Be³⁺ in a tube of radius 4, m = 2: bounding the mean square distance from the axis from both sides by a moment bootstrap

An electron moves at distance r from a charge 4 fixed at the origin, and at distance ρ from the z axis. A hard wall confines it to ρ ≤ 4. E is the lowest level with angular momentum 2 about the z axis. In atomic units
  H = −∇²/2 + V, with V = −4/r.
Take it as known from a trial state that E ≤ −0.81405. The trial state's other means are not bounds, however. The task is to bound the mean square distance from the axis in the exact state, without a basis set.

The configurations are 0 ≤ ρ ≤ r with ρ ≤ 4. The lowest state is unique and has no nodes beyond those that its symmetry forces, so it is χ times a function of r and ρ, where χ = (x + iy)². As ∇²χ = 0, ∇²(χf) = χΔf, where Δf = ∇²f + 2∇χ·∇f/χ. Then
  |∇r|² = 1, |∇ρ|² = 1, ∇r·∇ρ = ρ/r, Δr = 6/r, Δρ = 5/ρ.
The quantity to bound is the mean of O = ρ². In the trial state, which comes from a large variational calculation, this mean is about 4.39 (computed).

Let ψ be the lowest state, ⟨X⟩ the mean of X with weight |ψ|², and g = ∇ ln(ψ/χ). For any function f, ⟨f(H − E)⟩ = 0, which after integrating by parts reads
  ⟨f|g|²/2 + f(V − E) − Δf/4⟩ = 0.
For any vector field Y, integrating by parts gives
  ⟨Y·g + div Y/2⟩ = 0,
where div includes the weight |χ|², so that div(h∇v) = ∇h·∇v + hΔv. Here Y and ∇f must stay bounded near the charges, have no jumps, and grow at most like a power, so that no boundary term is left. The bootstrap keeps a few of these identities, forgets that they come from a wave function, and allows any probability distribution of the configuration and of g that satisfies them. The bound is the most extreme mean of any allowed distribution. An identity that this distribution already satisfies can't improve it alone. One that it violates may not either, if other distributions tie with it. To prove a bound, add the identities with multipliers, so that f and Y become sums. Completing the square in g gives
  ⟨f(V − E) − Δf/4 + div Y/2 − |Y|²/(2f)⟩ ≤ 0, provided that f ≥ 0.
As f ≥ 0, this stays true with E raised to −0.81405. Call the function in these brackets U. Then if O + U ≥ C everywhere, ⟨O⟩ ≥ C, and if O − U ≤ C everywhere, ⟨O⟩ ≤ C. “Proved” means that this was verified rigorously for all configurations by Bernstein subdivision. Proved bounds are rounded outwards. Limits are for ε → 0⁺, and a vanishing probability can still add to a mean that is large there. The distributions are rounded, so they meet even the kept identities only to within about 3% of their terms.

Each round scans a list of 16 simple identities for single additions, taking each f with its matching Y. It also looks for groups, by adding all the identities up to some degree and, if they gain, dropping the least useful in turn. It sets aside additions that gain too little, are numerically doubtful, or would bring more than 6 new identities or 14 in all. Of the rest it keeps the one with the largest estimate of ln(old gap/new gap)/(n + 1), even if another has a better bound. Here n is the number of identities added, and the gap is to the trial state's mean of O. Any other additions shown are picked afterwards, and only if their bounds are worse and don't nearly tie. The tests on the distributions also come afterwards, and play no part in the choice.

First the lower bound. Start with (1) and (2):
  (1) f = 1: ⟨|g|²⟩/2 − 4⟨1/r⟩ − E = 0.
  (2) Y = ∇r: ⟨∇r·g⟩ + 3⟨1/r⟩ = 0.
These alone give nothing beyond the range of O itself (computed).

Round 1. Some of the candidate identities:
  (3) Y = ρ∇ρ: ⟨ρ∇ρ·g⟩ + 3 = 0.
  (4) f = r: ⟨r|g|²⟩/2 − 3⟨1/r⟩/2 − 4 − E⟨r⟩ = 0.
  (5) Y = r∇r: ⟨r∇r·g⟩ + 7/2 = 0.
  (6) f = r²: ⟨r²|g|²⟩/2 − 7/2 − 4⟨r⟩ − E⟨r²⟩ = 0.
  (7) Y = r²∇r: ⟨r²∇r·g⟩ + 4⟨r⟩ = 0.
Adding identities to those kept so far would give (computed):
  (3): ⟨O⟩ ≥ 3.0
  (4) and (5): no gain (meaning under about 1% of what is left to gain)
  (6) and (7): no gain
Keep (3). With f = 7.5 and Y = 10∇r + 2ρ∇ρ, ⟨O⟩ ≥ 3.01 is proved.
The allowed distribution with the smallest ⟨O⟩ is about this one (computed), which no wave function has:
  probability 1 at r = 1.74, ρ = 1.74 (perpendicular to the axis), with g = −1.33∇r − 0.464∇ρ

Round 2. Some of the candidate identities, tested on this distribution with E = −0.81405:
  (8) f = r³: ⟨r³|g|²⟩/2 − 6⟨r⟩ − 4⟨r²⟩ − E⟨r³⟩ = 0.
    Here the left side is 8.5 − 10.4 − 12.1 + 4.3 ≈ −9.7.
  (9) Y = r³∇r: ⟨r³∇r·g⟩ + 9⟨r²⟩/2 = 0.
    Here the left side is −9.5 + 13.6 ≈ 4.1.
  (10) Y = ρ³∇ρ: ⟨ρ³∇ρ·g⟩ + 4⟨ρ²⟩ = 0.
    Here the left side is −9.5 + 12.1 ≈ 2.6.
  (11) Y = ρ²∇r: ⟨ρ²∇r·g⟩ + 4⟨ρ²/r⟩ = 0.
    Here the left side is −5.43 + 6.96 ≈ 1.53.
  (4) as above.
    Here the left side is 2.80 − 0.86 − 4.00 + 1.42 ≈ −0.64.
  (5) as above.
    Here the left side is −3.12 + 3.50 ≈ 0.38.
Adding identities to those kept so far would give (computed):
  (8) and (9): no gain
  (10): ⟨O⟩ ≥ 3.25
  (11): ⟨O⟩ ≥ 3.61
  (4) and (5): no gain
Keep (11). With f = 12.7 and Y = (17 + 0.35ρ²)∇r + 1.6ρ∇ρ, ⟨O⟩ ≥ 3.56 is proved.
The allowed distribution with the smallest ⟨O⟩ is about this one (computed), which no wave function has:
  probability 0.839 at r = 1.59, ρ = 1.59 (perpendicular to the axis), with g = −1.41∇r − 0.2∇ρ
  probability 0.094 at r = 4, ρ = 4 (at the wall, perpendicular to the axis), with g = −1.78∇r − 0.5∇ρ
  probability 0.067 at r = 1/ε, ρ = 0 (far away, along the axis), with g = −1.34∇r

Round 3. Some of the candidate identities, tested on this distribution with E = −0.81405:
  (4) as above.
    Here the left side tends to +∞.
  (5) as above.
    Here the left side tends to −∞.
  (12) Y = rρ∇ρ: ⟨rρ∇ρ·g⟩ + 3⟨r⟩ + ⟨ρ²/r⟩/2 = 0.
    Here the left side tends to +∞.
  (6) as above.
    Here the left side tends to +∞.
  (7) as above.
    Here the left side tends to −∞.
  (13) f = ρ²: ⟨ρ²|g|²⟩/2 − 3 − 4⟨ρ²/r⟩ − E⟨ρ²⟩ = 0.
    Here the left side is 6.66 − 3.00 − 6.84 + 2.95 ≈ −0.23.
Adding identities to those kept so far would give (computed):
  (4), (5), (6), (7) and (12): ⟨O⟩ ≥ 4.05
  (13): ⟨O⟩ ≥ 3.67
  (4) and (5): ⟨O⟩ ≥ 3.62
Keep (4), (5), (6), (7) and (12). Leaving one of them out would give, for example (computed):
  (4), (5), (6) and (7) alone: ⟨O⟩ ≥ 3.98
  (4), (5), (6) and (12) alone: ⟨O⟩ ≥ 3.95
With f = 26.98 − 9.76r + 1.2r² and Y = (31.1 − 10r + 1.2r² − 0.06ρ²)∇r + (0.73ρ + 0.4rρ)∇ρ, ⟨O⟩ ≥ 4.03 is proved.
The allowed distribution with the smallest ⟨O⟩ is about this one (computed), which no wave function has:
  probability 0.701 at r = 1.87, ρ = 1.87 (perpendicular to the axis), with g = −1.27∇r − 0.21∇ρ
  probability 0.2 at r = 2.4, ρ = 1.3 (at 33° to the axis), with g = −1.33∇r − 0.21∇ρ
  probability 0.099 at r = 3.8, ρ = 3.6 (at 71° to the axis), with g = −1.34∇r − 1.12∇ρ
  probability 0.03ε at r = ε, ρ = 0 (at the origin, along the axis), with g = −1.15∇r

Round 4. Some of the candidate identities, tested on this distribution with E = −0.81405:
  (13) as above.
    Here the left side is 6.82 − 3.00 − 7.16 + 3.32 ≈ −0.02.
  (10) as above.
    Here the left side is −18.2 + 16.3 ≈ −1.9.
  (14) Y = rρ²∇r: ⟨rρ²∇r·g⟩ + 9⟨ρ²⟩/2 = 0.
    Here the left side is −19.7 + 18.3 ≈ −1.4.
  (15) Y = r²ρ∇ρ: ⟨r²ρ∇ρ·g⟩ + 3⟨r²⟩ + ⟨ρ²⟩ = 0.
    Here the left side is −20.5 + 15.1 + 4.1 ≈ −1.3.
Adding identities to those kept so far would give (computed):
  (13): ⟨O⟩ ≥ 4.05
  (10): ⟨O⟩ ≥ 4.15
  (14): ⟨O⟩ ≥ 4.16
  (15): ⟨O⟩ ≥ 4.17
Keep (15). With f = 32.73 − 11.3r + 1.09r² and Y = (38 − 12r + r² − 0.03ρ²)∇r + (0.27ρ + 0.9rρ − 0.11r²ρ)∇ρ, ⟨O⟩ ≥ 4.16 is proved.

Now the upper bound. Start with (1) and (2).
These alone give nothing beyond the range of O itself (computed).

Round 1. Adding identities to those kept so far would give (computed):
  (11) and (13): ⟨O⟩ ≤ 9.6
  (4) and (5): ⟨O⟩ ≤ 12.1
Keep (11) and (13). Leaving one of them out would give, for example (computed):
  (13) alone: ⟨O⟩ ≤ 14.4
  (11) alone: no gain
With f = 3.2ρ² and Y = 3.2ρ²∇r, ⟨O⟩ ≤ 9.6 is proved.
One more round was tried, but did not end in a better proved bound.

Together, 4.16 ≤ ⟨O⟩ ≤ 9.6.